A band-filling lower bound for the infinite-U Hubbard model on the tetragonal lattice at n = 2/5

Spin-½ electrons move on an infinite three-dimensional lattice, and the operators c are projected so that no site is doubly occupied. The bond vectors, in the lattice basis, are of two types:
  α (in the layers): (1,0,0), (0,1,0), with t = 1
  β (between layers): (0,0,1), with t = 0.8
Each site has six bonds.

  H = −Σ_bonds t T_ij,

with T_ij = Σ_σ (c†_iσ c_jσ + h.c.) and n_i = n_i↑ + n_i↓. There are n = 2/5 electrons per site, and e is the ground-state energy per site. How well does Pauli's principle for the projected operators bound e?

Bounds are rounded outwards (lower ones down, upper ones up), and a tiny safety margin can shift even round values. Gaps and percentages come from the printed numbers.

All sites are equivalent, so a ground state averaged over lattice symmetries and spin rotations has ⟨n_iσ⟩ = 1/5. The projected operators obey {c_iσ, c†_jσ} = δ_ij (1 − n_i,−σ), so a level ε of the hopping matrix holds at most 4/5 of an electron of each spin. For any μ,
  e ≥ 0.4μ + 2 avg f(ε), with f = min(0, τ) and τ = (4/5)(ε − μ),
where avg is the mean over the levels.

The band is ε = −2 cos k₁ − 2 cos k₂ − 1.6 cos k₃. Let w sum the products of t over the walks of j steps from the origin to each site. By j:
    1: 1 on (−1,0,0), (0,−1,0), (0,1,0), (1,0,0); 0.8 on (0,0,−1), (0,0,1). Σw² = 5.28.
    2: 5.28 on (0,0,0); 2 on (−1,−1,0), (−1,1,0), (1,−1,0), (1,1,0); 1.6 on (−1,0,−1), (−1,0,1), (0,−1,−1), (0,−1,1), (0,1,−1), (0,1,1), (1,0,−1), (1,0,1); 1 on (−2,0,0), (0,−2,0), (0,2,0), (2,0,0); 0.64 on (0,0,−2), (0,0,2). Σw² = 69.1776.
    3: 12.84 on 4 sites; 11.136 on (0,0,−1), (0,0,1); 4.8 on 8 sites; 3 on 8 sites; 2.4 on 8 sites; 1.92 on 8 sites; 1 on 4 sites; 0.512 on (0,0,−3), (0,0,3). Σw² ≈ 1243.9.
    4: 69.1776 on (0,0,0); 39.36 on 4 sites; 34.944 on 8 sites; 23.68 on 4 sites; 16.9984 on (0,0,−2), (0,0,2); 9.6 on 16 sites; 7.68 on 8 sites; 6 on 4 sites; 4 on 8 sites; 3.84 on 8 sites; 3.2 on 8 sites; 2.048 on 8 sites; 1 on 4 sites; 0.4096 on (0,0,−4), (0,0,4). Σw² ≈ 26028.
The moment M_j = avg ε^j is (−1)^j w at the start, and M_2j = Σw². So M_2 = 5.28, M_4 = 69.1776, M_6 ≈ 1243.9 and M_8 ≈ 26028, and odd ones vanish. Numbers marked ≈ are rounded from exact fractions, which the later steps use.

A site's |t| add up to 5.6, so x = ε/5.6 lies in [−1, 1], and any polynomial p(x) ≤ f there gives a bound. It suffices that p ≤ 0 and p ≤ τ, which exact root isolation confirms. The mean of x^j is M_j/5.6^j, shown rounded where it is long.
  μ = −1.3: τ = 0.8ε + 1.04, p = −2.376x² + 1.137x − 0.137, and −0.52 + 2(−0.137 − 2.376 × 33/196) gives e ≥ −1.5941.
  μ = −2.1: τ = 0.8ε + 1.68, p = −1.28x⁴ + 2.021x³ − 0.935x² + 0.109x − 0.005, and −0.84 + 2(−0.005 − 0.935 × 33/196 − 1.28 × 0.070342) gives e ≥ −1.3450.
  μ = −1.8: τ = 0.8ε + 1.44, p = 2.249x⁶ − 2.091x⁵ − 2.681x⁴ + 3.567x³ − 1.088x² + 0.044x − 0.001, and −0.72 + 2(−0.001 − 1.088 × 33/196 − 2.681 × 0.070342 + 2.249 × 0.040333) gives e ≥ −1.2842.
For the last, with each entry rounded from its exact value:
ε | τ | f | p
−5.6 | −3.040 | −3.040 | −3.041
−4.2 | −1.920 | −1.920 | −2.103
−2.8 | −0.800 | −0.800 | −0.808
−1.4 | 0.320 | 0 | −0.144
0 | 1.440 | 0 | −0.001
1.4 | 2.560 | 0 | −0.014
2.8 | 3.680 | 0 | −0.003
4.2 | 4.800 | 0 | −0.019
5.6 | 5.920 | 0 | −0.001

Upper bounds come from trial states. Uncorrelated sites, filled at random, have energy 0. A Fermi sea with one fixed spin direction on each site (a net spin of 0.20 per site) gives e ≤ −0.9069. Separate rods holding 2/3 of the bonds, in matrix-product states of bond dimension 50, give e ≤ −0.8053. A gap is the distance from a lower bound to −0.9069, relative to the energy 0.9069 gained over the uncorrelated sites.

Higher degrees use longer walks:
highest degree allowed | μ | lower bound | gap | seconds
2 | −1.3 | −1.5941 | 76% | 0.2
4 | −2.1 | −1.3450 | 48% | 0.1
6 | −1.8 | −1.2842 | 42% | 0.2
8 | −1.7 | −1.2441 | 37% | 0.2
12 | −1.63 | −1.2212 | 35% | 0.3
16 | −1.68 | −1.2038 | 33% | 0.4
24 | −1.67 | −1.1923 | 31% | 0.8

Without the projection, the degree-24 bound on the free band is −1.3063, a gap of 44%. The table's last row closes 29% of that.

Anderson's bound instead spreads one cell of H − μN over equivalent terms of an operator h on the sites 011 101 110 111 121 211, numbered from 1, and takes its lowest level over all particle numbers. Sites are named by position, so 100 is the site at (1,0,0). The best weights, at μ = −0.16, round to
  h = −2(T_14 + T_24 + T_45 + T_46)/4 − 0.8 T_34 − 0.35(n_1 + n_2 + n_5 + n_6)/4 − 0.05 n_3 + 0.56 n_4.
With 0, 1, 2, … electrons the lowest levels are about 0.00, −1.08, −1.467, −1.467, −1.466, −1.40, 0.16. The proved minimum gives e ≥ −1.4668 − 0.16 × 0.4 = −1.5308. A separate certificate, not shown, has less rounded coefficients, and its own minimum over all particle numbers gives −1.5307.
Below, n varies, and new upper bounds are from mean-field states.
n | no projection | degree 24 | cluster | upper bound
1/8 | −0.5518 | −0.5457 | −0.7001 | −0.4700
1/4 | −0.9502 | −0.9142 | −1.2345 | −0.7362
2/5 | −1.3063 | −1.1923 | −1.5307 | −0.9069
1/2 | −1.4903 | −1.2888 | −1.5038 | −0.9395
3/4 | −1.7979 | −1.1464 | −1.1499 | −0.7362
7/8 | −1.8750 | −0.7832 | −0.7001 | −0.4700
The cluster beats the degree-24 bound at n = 7/8.

Result: −1.1923 ≤ e ≤ −0.9069, a gap of 31%. The lower bound comes from band filling at degree 24, by a separate certificate that is not shown.